Energy bounds for the spin-½ Heisenberg chain with bonds from the substitution A → AAB, B → ABA

An infinite chain has spins Sₙ of length ½ (ħ = 1). A bond of type A adds 0.75 Sₙ·Sₙ₊₁ to H, and one of type B adds Sₙ·Sₙ₊₁. The letters are those of the infinite word that A → AAB, B → ABA generates. Bound the ground-state energy per site, e.

Bounds are rounded outwards (lower ones down, upper ones up). Gaps come from the printed bounds.

The word begins AABAABABAAABAABABAAABABA. The letter counts transform by [[2, 2], [1, 1]], with leading eigenvalue 3, so A and B have frequencies 2/3 and 1/3. Counting longer words in the substituted ones gives theirs likewise. Share each term equally among the windows of three spins that hold it. H is the sum of the windows' operators, so e is at least the mean of their lowest levels.

bonds | frequency | operator | lowest level
AA | 1/3 | 0.375 S₁·S₂ + 0.375 S₂·S₃ | −0.375
AB | 1/3 | 0.375 S₁·S₂ + 0.5 S₂·S₃ | −(7 + 2√13)/32 ≈ −0.4441
BA | 1/3 | 0.5 S₁·S₂ + 0.375 S₂·S₃ | −(7 + 2√13)/32 ≈ −0.4441

So e ≥ −0.4211.

On five spins equal shares give −0.4062. Shares may depend on the word, if they still add up along the chain. These optimized and rounded ones do better:

bonds | frequency | operator | lowest level
AAAB | 1/9 | 0.12 S₁·S₂ + 0.26 S₂·S₃ + 0.2 S₃·S₄ + 0.12 S₄·S₅ | −0.3301
AABA | 2/9 | 0.12 S₁·S₂ + 0.28 S₂·S₃ + 0.38 S₃·S₄ + 0.15 S₄·S₅ | −0.4381
ABAA | 2/9 | 0.16 S₁·S₂ + 0.38 S₂·S₃ + 0.28 S₃·S₄ + 0.13 S₄·S₅ | −0.4471
ABAB | 1/9 | 0.16 S₁·S₂ + 0.38 S₂·S₃ + 0.22 S₃·S₄ + 0.12 S₄·S₅ | −0.4205
BAAA | 1/9 | 0.12 S₁·S₂ + 0.2 S₂·S₃ + 0.24 S₃·S₄ + 0.11 S₄·S₅ | −0.3153
BAAB | 1/9 | 0.12 S₁·S₂ + 0.2 S₂·S₃ + 0.18 S₃·S₄ + 0.12 S₄·S₅ | −0.2908
BABA | 1/9 | 0.12 S₁·S₂ + 0.22 S₂·S₃ + 0.38 S₃·S₄ + 0.15 S₄·S₅ | −0.4174

So e ≥ −0.3939.

From above, cut the chain into blocks in symmetrized ground states, so that cut bonds average to zero. For example, open blocks have ground energies −0.563 for A, −0.750 for B, −1.212 for AAA, −1.385 for AAB, −1.286 for ABA and −1.563 for BAB. Optimized cuts give e ≤ −0.326 for blocks of up to 2 spins, −0.349 for 4, −0.359 for 6, −0.362 for 8, −0.365 for 10, −0.367 for 12 and −0.368 for 14. With up to six, the main blocks are BAAAB (52% of the spins), ABAAB (30%) and ABABA (7%). After 6 substitutions A and B become blocks of 729 and 729 spins that tile the chain with the frequencies of A and B. On them, matrix-product states of bond dimension 16 have energies of at most −274.05 and −273.81, so the mean energy over the mean length gives e ≤ −0.3758.

In the optimized lower bounds below, each window may pass to the next any operator on their common spins, which can beat the shares printed above. A gap is the distance to −0.3758, as a fraction of |e| ≈ 0.3758.

spins | words | equal shares | gap | optimized | gap | time
3 | 3 | −0.4211 | 12% | −0.4211 | 12% | 0.06 s
4 | 5 | −0.451 | 20% | −0.420 | 12% | 0.2 s
5 | 7 | −0.4062 | 8.1% | −0.3936 | 4.7% | 0.4 s
6 | 9 | −0.419 | 11% | −0.3933 | 4.7% | 0.6 s
7 | 11 | −0.399 | 6.2% | −0.3843 | 2.3% | 1 s
8 | 13 | −0.406 | 8.0% | −0.3837 | 2.1% | 7 s

Hence −0.3837 ≤ e ≤ −0.3758. The lower bound comes from the optimized windows of eight spins in this table, by a separate certificate that is not printed.